Weighted cluster bounds for the mass-imbalanced Hubbard model on the chain at n = 1

Spin-½ electrons move on an infinite one-dimensional lattice. The bonds are j–(j+1). Each site has two bonds.

  H = Σ_bonds [−t↑ T↑_ij − t↓ T↓_ij] + Σ_sites (U/2) q_i²,

with T↑_ij = c†_i↑ c_j↑ + h.c., T↓_ij = c†_i↓ c_j↓ + h.c. and q_i = n_i − 1. Here t↑ = 1, t↓ = 0.2 and U = 16. There is n = 1 electron per site, with any magnetization, and e is the ground-state energy per site. How well do clusters of 2 to 8 sites bound e from below?

Bounds are rounded outwards (lower ones down, upper ones up), and levels are rounded down unless marked “about”. Unless stated otherwise, gaps and percentages come from the printed numbers.

Single bonds. Sharing each site's terms equally among its bonds writes H as a sum of two-site operators h.
  1 per cell: h = −T↑_12 − 0.2 T↓_12 + 4(q_1² + q_2²). With N = 0 to 4 electrons the lowest levels are 8, 3, 4 − 0.4√109 ≥ −0.1762, 3 and 8.
A bond holds N = 2 on average, and that level lies on the levels' lower convex hull, so e ≥ −0.1762.

Upper bounds come from trial states. Uncorrelated sites, filled at random so as to minimize just the on-site terms, have energy 0. A Hartree–Fock state in a doubled cell (local spins up to 0.50, hardly any net spin) gives e ≤ −0.064323. A matrix-product state of bond dimension 16 gives e ≤ −0.068931. A gap is the distance from a lower bound to −0.068931, relative to the energy 0.068931 gained over the uncorrelated sites.

Anderson's clusters. Averaging a ground state over the lattice's symmetries keeps its energy and gives equivalent terms equal means. So if a cluster operator h has the same total coefficient, for each type of term, as one cell of H − μ Σ q_i, then e = ⟨h⟩, which is at least the lowest level λ of h over all sectors of particle number and Sᶻ. Each bound has its own best μ, and a cluster's means refer to a mixture of the lowest states of h with the right density. The table gives the lower bound on e when each total is shared equally, and when the shares are optimized.
row | sites | bonds | largest sector | equal weights | optimized | gap | seconds
(a) | 0 1 2 | 2 | 9 | −0.107334 | −0.075948 | 10% | <0.1
(b) | 0 1 2 3 | 3 | 36 | −0.098705 | −0.072593 | 5.3% | 0.1
(c) | 0 1 2 3 4 | 4 | 100 | −0.088333 | −0.070125 | 1.7% | 0.2
(d) | 0 1 2 3 4 5 | 5 | 400 | −0.085859 | −0.070068 | 1.6% | 0.6
(e) | 0 1 2 3 4 5 6 | 6 | 1225 | −0.081888 | −0.069475 | 0.79% | 2
(f) | 0 1 2 3 4 5 6 7 | 7 | 4900 | −0.080678 | −0.069447 | 0.75% | 19
Optimized, (a) with 3 sites beats every equal-weight row.

Number the sites as listed, from 1. Row (a) has bonds 12 23. Its optimized weights, at μ = 0, round to
  h = −0.2(T↓_12 + T↓_23)/2 − (T↑_12 + T↑_23)/2 + 0.39(q_1² + q_3²)/2 + 7.61 q_2².
With 0, 1, 2, … electrons the lowest levels are about 8.00, 0.32, 0.10, −0.076, 0.10, 0.32, 8.00. The proved minimum gives e ≥ −0.075948.

Row (b) has bonds 12 23 34. Its optimized weights, at μ = 0, round to
  h = −0.1(T↓_12 + T↓_34)/2 − 0.1 T↓_23 − 0.5(T↑_12 + T↑_34)/2 − 0.5 T↑_23 + 0.04(q_1² + q_4²)/2 + 7.96(q_2² + q_3²)/2.
The levels are about 8.00, 3.51, −0.02, −0.052, −0.073, −0.052, −0.02, 3.51, 8.00. The proved minimum gives e ≥ −0.072594. A separate certificate, not shown, has less rounded coefficients, and its own minimum over all particle numbers gives −0.072593.

Row (c) has bonds 12 23 34 45. Its optimized weights, at μ = 0, round to
  h = −0.07(T↓_12 + T↓_45)/2 − 0.13(T↓_23 + T↓_34)/2 − 0.3(T↑_12 + T↑_45)/2 − 0.7(T↑_23 + T↑_34)/2 + 4.83(q_2² + q_4²)/2 + 3.17 q_3².
The levels are about 8.00, 4.58, 2.16, −0.067, −0.069, −0.070, −0.069, −0.067, 2.16, 4.58, 8.00. The proved minimum gives e ≥ −0.070138. A separate certificate with less rounded coefficients gives −0.070125.

Row (e) has bonds 12 23 34 45 56 67. In its certificate, at μ = 0, h is the sum over rows of the coefficient times the average of the operators.
operators | equal share | mean at equal shares (uncertified) | optimized coefficient, rounded
T↑_ij, total −1:
  T↑_12, T↑_67 | 1/3 | 0.16 | −0.12
  T↑_23, T↑_56 | 1/3 | 0.13 | −0.35
  T↑_34, T↑_45 | 1/3 | 0.14 | −0.53
T↓_ij, total −0.2:
  T↓_12, T↓_67 | 1/3 | 0.12 | −0.03
  T↓_23, T↓_56 | 1/3 | 0.07 | −0.07
  T↓_34, T↓_45 | 1/3 | 0.09 | −0.1
q_i², total 8:
  q_1², q_7² | 2/7 | 0.01 | 0
  q_2², q_6² | 2/7 | 0.01 | 2.01
  q_3², q_5² | 2/7 | 0.01 | 3.63
  q_4² | 1/7 | 0.01 | 2.36
The levels are about 8.00, 5.44, 3.59, 1.90, 0.92, −0.068, −0.069, −0.069, −0.069, −0.068, 0.92, 1.90, 3.59, 5.44, 8.00. The proved minimum gives e ≥ −0.069489. A separate certificate with less rounded coefficients gives −0.069475. Equal weights let ⟨T↓_12⟩ exceed ⟨T↓_23⟩ by 0.05, and the optimum brings both to about 0.07.

Reweighting (e) gains 0.012413, or 96% of its gap at equal weights. By the unrounded bounds of separate runs, reweighting only q_i² gives 84% of that gain, only T↓_ij gives 4%, only T↑_ij gives 2% and only q_i gives under 1%. Reweighting all but q_i² gives 4%, all but T↓_ij gives 96%, all but T↑_ij gives 92% and all but q_i gives over 99%.

Result: −0.069447 ≤ e ≤ −0.068931, a gap of 0.75%. The lower bound comes from row (f), by a separate certificate that is not shown. The best mean-field energy found, −0.064323, is too high by 0.004608 to 0.005124.